Mean-field theory and entanglement in a compass model in a field on two triangles that share a side

Each site has a spin ½ with Pauli matrices X, Y, Z, and a string is a product of these. Is the lowest energy of a product of single-site states also a lower bound on the lowest eigenvalue E₀?
  (a) H = −2Z₁Z₂ − 2X₁X₃ − Y₂Y₃ − 2X₂X₄ − 2Z₃Z₄ − Z₁ − Z₂ − Z₃ − Z₄
  (b) H = −Z₁Z₂ − X₁X₃ − 2Y₂Y₃ − X₂X₄ − Z₃Z₄ − Z₁ − Z₂ − Z₃ − Z₄

Bounds are rounded outwards (lower ones down, upper ones up). Percentages come from the rounded numbers as printed.

(a) Such a product, with Bloch vectors (xᵢ, yᵢ, zᵢ), has the energy E = −2z₁z₂ − 2x₁x₃ − y₂y₃ − 2x₂x₄ − 2z₃z₄ − z₁ − z₂ − z₃ − z₄. Each vector has length at most 1, so with one Lagrange multiplier for each site,
  L = 3(x₁² + z₁²) + 3(x₂² + y₂² + z₂²) + 3(x₃² + y₃² + z₃²) + 3(x₄² + z₄²) ≤ 12,
and completing the squares gives
  2E + L + 4 = (1/3)(3x₁ − 2x₃)² + (5/3)x₃² + (1/3)(3x₂ − 2x₄)² + (5/3)x₄² + (1/3)(3y₂ − y₃)² + (8/3)y₃² + (1/3)(3z₁ − 2z₂ − 1)² + (5/3)(z₂ − 1)² + (1/3)(3z₃ − 2z₄ − 1)² + (5/3)(z₄ − 1)².
So every product of single-site states, and every mixture of them, has E ≥ −(12 + 4)/2 = −8.

Now allow entanglement, and take these blocks side by side (unnormalized, with Z = 1 on ↑):
  6|↑↑⟩ + |↓↓⟩ on sites 1 and 3, with ⟨Z₁⟩ = ⟨Z₃⟩ = 35/37, ⟨Y₃⟩ = 0, ⟨X₁X₃⟩ = 12/37
  6|↑↑⟩ + |↓↓⟩ on sites 2 and 4, with ⟨Y₂⟩ = 0, ⟨Z₂⟩ = ⟨Z₄⟩ = 35/37, ⟨X₂X₄⟩ = 12/37
A term's mean is the product of its parts' means in the blocks. This gives ⟨H⟩ = −2·(35/37)·(35/37) − 2·(12/37) − 2·(12/37) − 2·(35/37)·(35/37) − 35/37 − 35/37 − 35/37 − 35/37 ≤ −8.6603. That is 8.3% deeper than the bound on products. So mean-field theory gives no lower bound, and every ground state is entangled.

On any set of mutually anticommuting strings P, Σ⟨P⟩² ≤ 1, because the operator Σ⟨P⟩P has the mean Σ⟨P⟩² and squares to that same number. These inequalities can be added with weights. The weighted sets
  1 × {X₁X₃, Z₁}
  2 × {Z₁Z₂, X₁X₃, Y₂Y₃}
  1 × {X₁X₃, Y₂Y₃, Z₃}
  1 × {Y₂Y₃, X₂X₄, Z₂}
  1 × {X₂X₄, Z₄}
  2 × {Y₂Y₃, X₂X₄, Z₃Z₄}
add up to 2⟨Z₁Z₂⟩² + 4⟨X₁X₃⟩² + 6⟨Y₂Y₃⟩² + 4⟨X₂X₄⟩² + 2⟨Z₃Z₄⟩² + ⟨Z₁⟩² + ⟨Z₂⟩² + ⟨Z₃⟩² + ⟨Z₄⟩² ≤ 8. By Cauchy–Schwarz, with each squared coupling divided by its coefficient in that sum,
  ⟨H⟩² ≤ 8·(4/2 + 4/4 + 1/6 + 4/4 + 4/2 + 1 + 1 + 1 + 1) = 244/3,
so all states have ⟨H⟩ ≥ −9.0185.

Hence −9.0185 ≤ E₀ ≤ −8.6603, a gap of 4.1% of the trial energy's depth below the spectrum's mean (at 0). Numerically (uncertified) E₀ ≈ −8.7545, so the lower bound has 74% of the slack.

(b) Here E = −z₁z₂ − x₁x₃ − 2y₂y₃ − x₂x₄ − z₃z₄ − z₁ − z₂ − z₃ − z₄. With
  L = 2(x₁² + z₁²) + 2(x₂² + y₂² + z₂²) + 2(x₃² + y₃² + z₃²) + 2(x₄² + z₄²) ≤ 8,
we have
  2E + L + 4 = 2(y₂ − y₃)² + (1/2)(2x₁ − x₃)² + (3/2)x₃² + (1/2)(2x₂ − x₄)² + (3/2)x₄² + (1/2)(2z₁ − z₂ − 1)² + (3/2)(z₂ − 1)² + (1/2)(2z₃ − z₄ − 1)² + (3/2)(z₄ − 1)².
So every product of single-site states has E ≥ −(8 + 4)/2 = −6.

Now allow entanglement, and start from the state with Z₁ = Z₂ = Z₃ = Z₄ = 1. With c = cos θ and s = sin θ, U = exp(iθG/2) has U†PU = cP + i·sPG if P anticommutes with G. Apply U in turn for
  G = X₂Y₃, c₁ = 15/17, s₁ = 8/17
  G = X₂Y₄, c₂ = 40/41, s₂ = −9/41
  G = Y₁X₃, c₃ = 40/41, s₃ = −9/41
Only products of the fixed strings have nonzero means in the starting state, so ⟨Z₁Z₂⟩ = ⟨Z₃Z₄⟩ = c₁c₂c₃ = 24000/28577, ⟨X₁X₃⟩ = −s₃ = 9/41, ⟨Y₂Y₃⟩ = s₁c₂c₃ = 12800/28577, ⟨X₂X₄⟩ = −s₂ = 9/41, ⟨Z₁⟩ = c₃ = 40/41, ⟨Z₂⟩ = c₁c₂ = 600/697, ⟨Z₃⟩ = c₁c₃ = 600/697, ⟨Z₄⟩ = c₂ = 40/41. This gives ⟨H⟩ = −24000/28577 − 9/41 − 2·(12800/28577) − 9/41 − 24000/28577 − 40/41 − 600/697 − 600/697 − 40/41 ≤ −6.6874. That is 11% deeper than the bound on products, so the ground state is entangled.

The weighted sets
  1 × {X₁X₃, Z₁}
  1 × {Z₁Z₂, X₁X₃, Y₂Y₃}
  1 × {X₁X₃, Y₂Y₃, Z₃}
  1 × {Y₂Y₃, X₂X₄, Z₂}
  1 × {X₂X₄, Z₄}
  1 × {Y₂Y₃, X₂X₄, Z₃Z₄}
add up to ⟨Z₁Z₂⟩² + 3⟨X₁X₃⟩² + 4⟨Y₂Y₃⟩² + 3⟨X₂X₄⟩² + ⟨Z₃Z₄⟩² + ⟨Z₁⟩² + ⟨Z₂⟩² + ⟨Z₃⟩² + ⟨Z₄⟩² ≤ 6. By Cauchy–Schwarz,
  ⟨H⟩² ≤ 6·(1 + 1/3 + 4/4 + 1/3 + 1 + 1 + 1 + 1 + 1) = 46,
so all states have ⟨H⟩ ≥ −√46 ≥ −6.7824.

Hence −6.7824 ≤ E₀ ≤ −6.6874, a gap of 1.4% of the trial energy's depth below the spectrum's mean (at 0). Numerically E₀ ≈ −6.6965, so the lower bound has 90% of the slack.